Two spin-½ fermions on a ring with a sideways force

Two spin-½ fermions (ħ = m = 1) move in the continuum on a ring of circumference 4, with −2 ≤ x ≤ 2, in the potential v(x) = −0.5 cos(πx/2). They have the softened dipolar repulsion w(r) = 1/(r² + 0.5625)^(3/2) along the chord r = (4/π)|sin(πΔx/4)|. E is the lowest singlet without flux. What does a flux Φ of half a quantum do?

Bounds, including those on w and one-particle levels, are rounded outwards (lower ones down, upper ones up). Gaps come from the printed numbers.

The lowest one-particle levels are:
Φ | orbital | free wavenumber | energy to first order in v | certified at least
0 | 1 | 0 | 0 + 0 | −0.095
0 | 2, 3 | ±(1/2)π | 1.234 + 0 ± 0 | 1.216, 1.311
½ | 1, 2 | ±(1/4)π | 0.308 + 0 ± 0.250 | 0.035, 0.530
Dropping w gives E ≥ −2 × 0.095 = −0.190, and w ≥ w(4/π) ≥ 0.309 raises that to 0.119.

A preliminary trial state gives E ≤ 0.69. Bazley's inequality w ≥ P[P(w + c)⁻¹P]⁻¹P − c holds for any projection P and shift c > 0. If P keeps the orbital products with energy under the cutoff 0.69 + c, all others stay at or above 0.69, and a finite matrix gives the bound. For the orbitals (1,1) alone, ⟨w⟩ ≈ 1.044 would become 1/0.7837 − 0.5 ≈ 0.776 at c = 0.5. The cutoff 1.19 keeps (1,1) and (1,2), where 1/(w + 0.5) ≈ [[0.784, 0], [0, 0.623]]. From unrounded entries and orbital energies, H becomes [[0.586, 0], [0, 2.228]], which gives 0.586. The final trial state's main configurations in the first eight orbitals have these uncertified weights.
orbitals | energy | in that matrix's lowest state | in the final trial state
(1,1) | −2 × 0.095 = −0.190 | 1.0000 | 0.9334
(1,3) | −0.095 + 1.311 = 1.216 | left out | 0.0304
(2,2) | 2 × 1.216 = 2.432 | left out | 0.0219
(3,3) | 2 × 1.311 = 2.622 | left out | 0.0138
all others | – | under 0.0005 | 0.0005

Rayleigh–Ritz gives upper bounds, and gaps are relative to w's effect, 0.879.
c | cutoff | states | lower | upper | gap | time
0.5 | 1.19 | 2 | 0.58 | 0.86 | 32% | 20 ms
3 | 3.69 | 6 | 0.6846 | 0.6930 | 0.96% | 20 ms
10 | 10.69 | 15 | 0.68905 | 0.68941 | 0.041% | 20 ms
30 | 30.69 | 38 | 0.689216 | 0.689231 | 0.0017% | 30 ms
At the fixed cutoff 10.69, c = 0.5 gives 0.68692, c = 5 gives 0.68877, c = 10 gives 0.68905 and c = 11 gives only the omitted states' 10.69 − 11 = −0.31. Altogether 0.689216 ≤ E ≤ 0.689231.

The same method encloses the other states.
state | bound without w | main orbitals and weight | lower | upper | minus E
lowest triplet at Φ = 0 | 1.121 | (1,2), 99% | 1.6257362 | 1.6257446 | [0.9365052, 0.9365286]
lowest singlet at Φ = ½ | 0.070 | (1,1), 89% | 1.131553 | 1.131568 | [0.442322, 0.442352]
lowest triplet at Φ = ½ | 0.565 | (1,2), over 99% | 1.0544995 | 1.0545055 | [0.3652685, 0.3652895]
The flux raises the ground state by between 0.3652685 and 0.3652895. The ground state is a singlet at Φ = 0 and a triplet at Φ = ½.

Other repulsions give:
w | ground state at Φ = 0 | at Φ = ½ | shift
0.1/(r² + 0.5625)^(3/2) | singlet [−0.08732, −0.08730] | singlet [0.19311, 0.19312] | [0.28041, 0.28044]
0.25/(r² + 0.5625)^(3/2) | singlet [0.05998, 0.05999] | singlet [0.36988, 0.36990] | [0.30989, 0.30992]
0.5/(r² + 0.5625)^(3/2) | singlet [0.28846, 0.28848] | singlet [0.64683, 0.64685] | [0.35835, 0.35839]
1.5/(r² + 0.5625)^(3/2) | singlet [1.03145, 1.03146] | triplet [1.28897, 1.28899] | [0.25751, 0.25754]